Second-order perturbation theory made rigorous: a lower bound on the ⁴S° energy of Ar¹⁵⁺

In Ar¹⁵⁺, N = 3 electrons move around a fixed nucleus of charge Z = 18. In atomic units their nonrelativistic Hamiltonian is H = Σ h_i + Σ 1/r_ij, with h = −½∇² − Z/r and the second sum over the 3 pairs. We bound E, the lowest energy with total spin S = 3/2, orbital angular momentum L = 0 and odd parity, in the continuum and not just in a basis set. H conserves those and the z components of S and L, so we fix them all. States and levels of H always mean those of this sector. Working is shown rounded, but the final bounds have been verified in interval arithmetic from the exact integrals. Bounds on E are rounded outwards, and the windows between them come from the printed numbers. Some other working uses unrounded values, so its last digits may not match, and a number printed as zero may only be small.

Shells and pairs
The levels of h are −Z²/2n², which is −162 for the K shell (1s) and −40.5 for the L shell (2s and 2p). Call everything orthogonal to them external, or X. There h ≥ −Z²/18 = −18.00. With any K electron, the other two would need L = 0 and odd parity, which two electrons can't have. The lowest occupation of the shells is L³, with a one-electron energy of −(3/8)Z² = −121.5. Its only ⁴S° term comes from the configuration 2p³. Call it Φ. Here are the hydrogenic pair states ψ, with the mean number of pairs that Φ has in each. The last column is the squared norm of the part of ψ/r₁₂ in which both electrons are external.
pair | number | ⟨r₁₂⟩ | ⟨1/r₁₂⟩ | both external
2s2p ³P° | 0 | 0.4948 | 2.391 | –
2p² ³P | 3 | 0.4010 | 2.953 | 1.17

The upper bound
Summed over the pairs, the repulsion is 3·2.953 = 8.86, so the hydrogenic state has the energy −112.64. With Z − q in place of Z in its orbitals, it has −(3/8)(Z² − q²) + 0.4922(Z − q). That is least at q = 0.656, and gives E ≤ −112.80.

Floors under the other states
Bazley's inequality says that 1/r₁₂ ≥ Π(Π r₁₂ Π)⁻¹Π for any projector Π on pair states. Take Π to project on the LL pair states. The resulting Hamiltonian conserves the occupation of the shells. A pair within Π keeps a repulsion of 1/⟨r₁₂⟩. All other pairs keep nothing.

Each other occupation that occurs in the sector has a floor under its energy.
occupation | one-electron energy ≥ | lowest term | repulsion kept | floor
L²X | −99.00 | 2s 2p ³P° | 2.02 | −96.98
LX² | −76.50 | – | 0 | −76.50
The only remaining occupation that symmetry doesn't rule out is X³, with a floor of −54.00.
Φ itself keeps a repulsion of 7.48, for an energy of −114.02. So far, then, E ≥ −114.02.

Treating Φ exactly
We needn't give up any repulsion in Φ. Let μ = ⟨Φ|H|Φ⟩ = −112.64, and let R = (H − μ)Φ be the residual. Divide the states orthogonal to Φ into parts, such that H is at least the operator that equals μ + g_c on part c, and let w_c be the squared norm of R in that part. For a state aΦ + Σ χ_c, completing the square in each χ_c gives
⟨H − μ + x⟩ ≥ x|a|² + Σ [2 Re(a⟨χ_c|R⟩) + (x + g_c)|χ_c|²] ≥ [x − Σ w_c/(x + g_c)]|a|².
So E ≥ μ − x whenever every x + g_c is positive and x ≥ Σ w_c/(x + g_c). This is the Feshbach–Schur, or Löwdin, bound. Each gap g_c is a floor less μ.

Since Φ is an eigenstate of Σ h_i, R is just the part of (Σ 1/r_ij)Φ that is orthogonal to Φ. Its weight in L²X can be estimated from the spherical mean Y(r) of the potential that an outer electron feels from the others. The external part of Y times its orbital has a squared norm of ⟨Y²⟩ less the part within K and L, which is 44.96 − 42.76 = 2.20 for 2p. That adds up to 6.59 over the outer electrons, and with exchange and the other moves it is 5.46. Its whole squared norm is the variance σ² = 8.97, and the lowest gap is g = 15.66. Temple's inequality would give x = σ²/g = 0.573. Our inequality with a single part needs x(x + 15.66) = 8.97, or x = 0.553. But not all of R lies at the lowest floor. With one part for each occupation, x = 0.44:
part | weight w | gap g | w/(x + g)
L²X | 5.46 | 15.66 | 0.34
LX² | 3.51 | 36.14 | 0.10

Step 1
We can divide a part further by the hydrogenic shell n of its external electrons, counting the continuum as n = ∞. Beyond shell n, each has h ≥ −Z²/2(n + 1)². At each step we try separating the next shell wherever we can, as far as n = 4 for one external electron and n = 3 for two.

The Hamiltonian H′ behind the floors discards D = H − H′ ≥ 0, whose mean in Φ is Δ = 8.86 − 7.48 = 1.38. With P = |Φ⟩⟨Φ|, our bound amounts to dropping (1 − P)D(1 − P). If we drop (1 − τP)D(1 − τP) instead, R is multiplied by τ, and Φ loses (1 − τ)²Δ. Writing s = Σ w_c/(x + g_c), the condition becomes x ≥ (1 − τ)²Δ + τ²s, which at the best τ is x ≥ sΔ/(s + Δ).

try | x falls by
separate n = 3 in L²X | 0.06
separate n = 3 in LX² | 0.02
use the discarded repulsion | 0.10
So we use the discarded repulsion. Then x = 0.33, with s = 0.44.

Step 2
try | x falls by
separate n = 3 in L²X | 0.04
separate n = 3 in LX² | 0.01
So we separate n = 3 in L²X. Then x = 0.30, with:
part | weight w | gap g | w/(x + g)
L²X with n = 3 for X | 2.44 | 15.66 | 0.15
L²X with n ≥ 4 for X | 3.02 | 23.54 | 0.13

Step 3
The floors don't need any repulsion in Φ. So where Π would put a pair's electron back in the L shell to make L³, we can instead project on pairs with that electron in shell n = 3. The largest eigenvalue of r₁₂ is under 16.81/Z with an L partner, so that shell's floor in L²X rises by 18(2/16.81) = 2.14. But Φ then keeps no repulsion, so Δ grows to 8.86.

try | x falls by
separate n = 4 in L²X | 0.01
separate n = 3 in LX² | 0.01
let the n = 3 electron of L²X feel the repulsion | −0.05
We keep a try only if it lowers x by at least 0.02, before rounding. Here none does, so we stop.

The proof
Take x = 0.30. The lowest gap of any state is 15.66, so every x + g_c is positive, and Σ w_c/(x + g_c) = 2.4427/15.962 + 3.0191/23.837 + 3.5063/36.441 = 0.376. With Δ = 1.379, that makes sΔ/(s + Δ) = 0.295 ≤ x. So E ≥ μ − 0.30, with μ ≥ −112.65.

Result
−112.95 ≤ E ≤ −112.80. The window of 0.15 is 1.7% of the hydrogenic state's repulsion, where Bazley's inequality alone left 1.22.